An exciton in an anisotropic sheet

The reduced masses along x and y are 1 and 5. In effective atomic units H = ½p_x² + 0.1p_y² − 1/r. Enclose E, the lowest level with odd parity under x → −x and even parity under y → −y, in the 2D continuum.

Bounds are rounded outwards (lower ones down, upper ones up). Gaps and percentages come from the printed numbers.

Lowering every inverse mass to 0.2 leaves a Coulomb level with n = 3/2, so E ≥ −1/(2·0.2·1.5²) ≥ −1.1112. The kinetic energy contains 0.1(p_x² + p_y²) and 0.4p_x². Each can take part of the charge, as a Coulomb problem in 2 and 1 dimensions with n ≥ 3/2 and 1. Shares in the ratio 0.45 : 0.8 give E ≥ −1/2.5 ≥ −0.4000. From above, the trial function r e^(−λr) with n, abs(m) = 3/2, 1 has ⟨H⟩ = 0.4λ² − (2/3)λ, and λ = 0.83 gives E ≤ −0.2777.

To prove E ≥ ε, show that H − ε has no negative eigenvalue. For a share t of the kinetic energy, write H − ε = [t(p² + λ²)/2 − 1/r] + W. The bracket is diagonal in the Sturmians, which are Coulomb functions with the common exponent λ and ⟨1/r⟩ = 1. Its entries are tλn − 1, with n = radial nodes + |m| + ½, so only the first few are negative. W is a sum of squares ‖Xψ‖². Projecting each Xψ on a few Sturmians can only lower it, and leaves a finite matrix (Bazley–Fox).

Take t = 0.2, λ = 1.8 and ε = −0.3241, so that W = 0.4p_x² + 0.0001. Drop the last term, which is positive. Let c₁ to c₉ be ψ's coefficients on (n, abs(m)) = (3/2, 1), (5/2, 1), (7/2, 1), (7/2, 3), (9/2, 1), (9/2, 3), (11/2, 1), (11/2, 3), (11/2, 5). The bracket is nonnegative on all others, and on these it gives
  −0.46c₁² − 0.1c₂² + 0.26c₃² + 0.26c₄² + 0.62c₅² + 0.62c₆² + 0.98c₇² + 0.98c₈² + 0.98c₉².
Projected on n ≤ 9/2, the term in p_x² adds
  0.8023(c₁ + (25√3/78)c₂ − (7√6/312)c₃ − 0.4966c₄ − (3√10/104)c₅ − (3√70/104)c₆ − (√15/78)c₇ − (√70/78)c₈)²
  + 1.038(c₂ + (9√2/20)c₃ + (√30/100)c₄ − (3√30/100)c₅ − 0.4347c₆ − (√5/25)c₇ − (√210/75)c₈)²
  + 1.215(c₃ + (√15/45)c₄ + (7√15/45)c₅ + (√105/135)c₆ − (2√10/45)c₇ − 0.3036c₈)²
  + 0.9800(c₄ + (3√7/49)c₆ − (2√7/49)c₈ − (6√35/49)c₉)²
  + 1.260(c₅ + (√7/21)c₆ + (√6/3)c₇ + (2√7/21)c₈)²
  + 0.5143(c₆ + (1/2)c₈ + (√5/10)c₉)²
  + 0.3600(c₇)²
  + 0.3600(c₈)²
  + 0.3600(c₉)².
The sum has the diagonal 0.342, 1.19, 1.90, 1.45, 2.36, 1.43, 2.21, 1.72, 1.88. Eliminating c₉ down to c₁ gives the pivots 1.88, 1.71, 2.15, 1.35, 1.91, 1.13, 1.44, 0.725, 0.026. With no negative pivots, E ≥ −0.3241.

Now every square is projected on n ≤ N + 1 and abs(m) ≤ max abs(m) + 1. The upper bound is Rayleigh–Ritz's on n ≤ N, with its own λ, and both are checked in interval arithmetic.
N | max abs(m) | functions | λ | t | lower | upper | gap/binding | seconds, given λ
3/2 | 1 | 1 | 1.8 | 0.2 | −0.347 | −0.277 | 0.23 | 0.03
5/2 | 2 | 2 | 1.4 | 0.19 | −0.326 | −0.277 | 0.16 | 0.03
7/2 | 3 | 4 | 1.7 | 0.2 | −0.3124 | −0.3031 | 0.030 | 0.03
11/2 | 5 | 9 | 1.7 | 0.2 | −0.30914 | −0.30767 | 0.0048 | 0.03
15/2 | 7 | 16 | 2 | 0.15 | −0.30873 | −0.30842 | 0.0010 | 0.03
21/2 | 10 | 30 | 2 | 0.15 | −0.308630 | −0.308564 | 2.1e-4 | 0.04
29/2 | 11 | 54 | 2.5 | 0.098 | −0.3086012 | −0.3085927 | 2.8e-5 | 0.04
41/2 | 13 | 98 | 3 | 0.068 | −0.30859722 | −0.30859629 | 3.0e-6 | 0.05
57/2 | 16 | 168 | 4 | 0.038 | −0.30859672 | −0.30859659 | 4.2e-7 | 0.09
The binding energy obeys 0.30859659 ≤ −E ≤ 0.30859672, and relative gaps use its lower end. The earlier lower bounds fall short of the best upper one by 260% (heaviest mass), 30% (split charge) and 5.0% (the worked projection).

At N = 29/2 and ε = −0.3086012, W = 0.451p_x² + 0.051p_y² + 0.0023512. Without the term in p_x², the bound is −1.9; without p_y², the bound is −0.343.

Keeping only the lowest angular momenta, at N = 29/2 and the same λ, with t searched afresh:
max abs(m) | its weight in ψ at N = 57/2 (uncertified) | lower | upper
1 | 0.9092 | −0.334 | −0.277
3 | 0.0826 | −0.3118 | −0.3040
5 | 0.0074 | −0.30897 | −0.30801
7 | 6.9e-4 | −0.308642 | −0.308523
9 | 6.7e-5 | −0.3086054 | −0.308585

The best Ritz function's moments (uncertified), with the first trial's in brackets, are ⟨1/r⟩ ≈ 0.617 (0.553), ⟨x²⟩ ≈ 5.51 (5.44), ⟨y²⟩ ≈ 0.589 (1.81), ⟨p_x²⟩ ≈ 0.517 (0.517) and ⟨p_y²⟩ ≈ 0.500 (0.172).

Other levels, bounded the same way:
sector | level | lower | upper | level − E ≥ | ≤
even in x, even in y | 1 | −4.2011 | −4.1981 | −3.8926 | −3.8895
even in x, odd in y | 1 | −0.68359 | −0.68358 | −0.37500 | −0.37498
odd in x, odd in y | 1 | −0.15855 | −0.15854 | 0.15004 | 0.15006

The sector's lowest level of H + gp_y² is concave in g, and its slope is the mean ⟨p_y²⟩. So the chords between lower bounds at ±g and E ≤ −0.30859659 enclose that mean.
g | lower at g | lower at −g | mean ≥ | ≤
0.03 | −0.29527276 | −0.32598990 | 0.44 | 0.58
0.003 | −0.30711688 | −0.31011574 | 0.493 | 0.507
0.0003 | −0.30844701 | −0.30874683 | 0.4986 | 0.5008